Quantum Max Cut on a ring of 4 with a dangling site on each vertex

On 8 qubits, hᵢⱼ = (1 − SWAPᵢⱼ)/2 projects on a singlet. Bound the top eigenvalue λ of Σ hᵢⱼ over the 8 edges 1–2, 1–4, 1–5, 2–3, 2–6, 3–4, 3–7, 4–8.

Bounds are rounded outwards (lower ones down, upper ones up). Percentages come from the printed bounds, and the share of λ that the matching achieves is rounded down.

Any state's score bounds λ from below. A maximum cut, {1,3,6,8} | {2,4,5,7}, takes every edge, and scores 8/2 as a product state. Singlets on the matching 1–5, 2–6, 3–7, 4–8 leave 1/4 on the other edges, and score 4 + 4/4 = 5.

From above, a star of d edges has Σh ≤ (d+1)/2, so the positive parts of 2⟨h⟩ − 1 form a fractional matching. Its dual, yᵢ + yⱼ ≥ 1 with y = 1 on {1,2,3,4} (0 elsewhere), gives λ ≤ (8 + 4)/2 = 6.

Squares of Hermitian operators are nonnegative, and expand by h² = h and {hᵢⱼ, hᵢₖ} = (hᵢⱼ + hᵢₖ − hⱼₖ)/2. Images are under the 8 symmetries generated by (2 4)(6 8) and (1 2)(3 4)(5 6)(7 8).
  (9 − 3(h₁₂ + h₁₄) − 7h₁₅)² = 81 − 30(h₁₂ + h₁₄) − 56h₁₅ − 4.5h₂₄ − 10.5(h₂₅ + h₄₅), weight 1, 4 images
  (10 − 3(h₁₂ + h₁₄) − 8h₁₅)² = 100 − 34.5(h₁₂ + h₁₄) − 72h₁₅ − 4.5h₂₄ − 12(h₂₅ + h₄₅), weight 1, 4 images
The weighted sum is ≥ 0, with constant 4×81 + 4×100 = 724. Dropping non-edges, each coefficient of −h should reach 129:
  1–2, 1–4, 2–3, 3–4: 2×30 + 2×34.5 = 129
  1–5, 2–6, 3–7, 4–8: 56 + 72 = 128, short by 1 each
Since h ≤ 1, λ ≤ (724 + 4)/129 < 5.6435.

Diagonalization certifies 5.46716 ≤ λ ≤ 5.46717. Measured from the lower end, the stars are 9.7% off and these squares 3.2%. At level k of a hierarchy, a semidefinite program finds the best sum of squares of degree-k polynomials in Paulis or swaps:
  Pauli level 1 (7 moments): λ ≤ 8.0001, 46% off
  swap level 1 (45 moments): λ ≤ 5.4826, 0.28% off
  Pauli level 2 (45 moments): λ ≤ 5.4713, 0.076% off
  swap level 1 plus products of two edges (71 moments): λ ≤ 5.46717, <0.001% off

Uncertified ⟨h⟩ at swap level 1 (in brackets, the top eigenstate), for one edge of each symmetry class: 0.51 (0.50) on 1–2, 0.86 (0.87) on 1–5.

Total spin 4 scores 0. For each lower total spin S, the top eigenvalue, and its bound from swap level 1 with ⟨hS²⟩ = S(S+1)⟨h⟩ imposed:
  S = 3, irrep [7,1], dimension 8 − 1 = 7: x/2 ≈ 2.618, where x² − 6x + 4 = 0; bound 2.619
  S = 2, irrep [6,2], dimension 28 − 8 = 20: x/2 ≈ 4.346, where x⁴ − 20x³ + 136x² − 360x + 280 = 0; bound 4.409
  S = 1, irrep [5,3], dimension 56 − 28 = 28: x/2 ≈ 5.032, where x⁴ − 24x³ + 200x² − 680x + 792 = 0; bound 5.198
  S = 0, irrep [4,4], dimension 70 − 56 = 14: x/2 ≈ 5.467, where x⁴ − 26x³ + 232x² − 816x + 880 = 0; bound 5.483
Only S = 0 has a bound reaching λ.

By the printed squares alone, the matching achieves 5/5.6435 ≥ 88.5% of λ.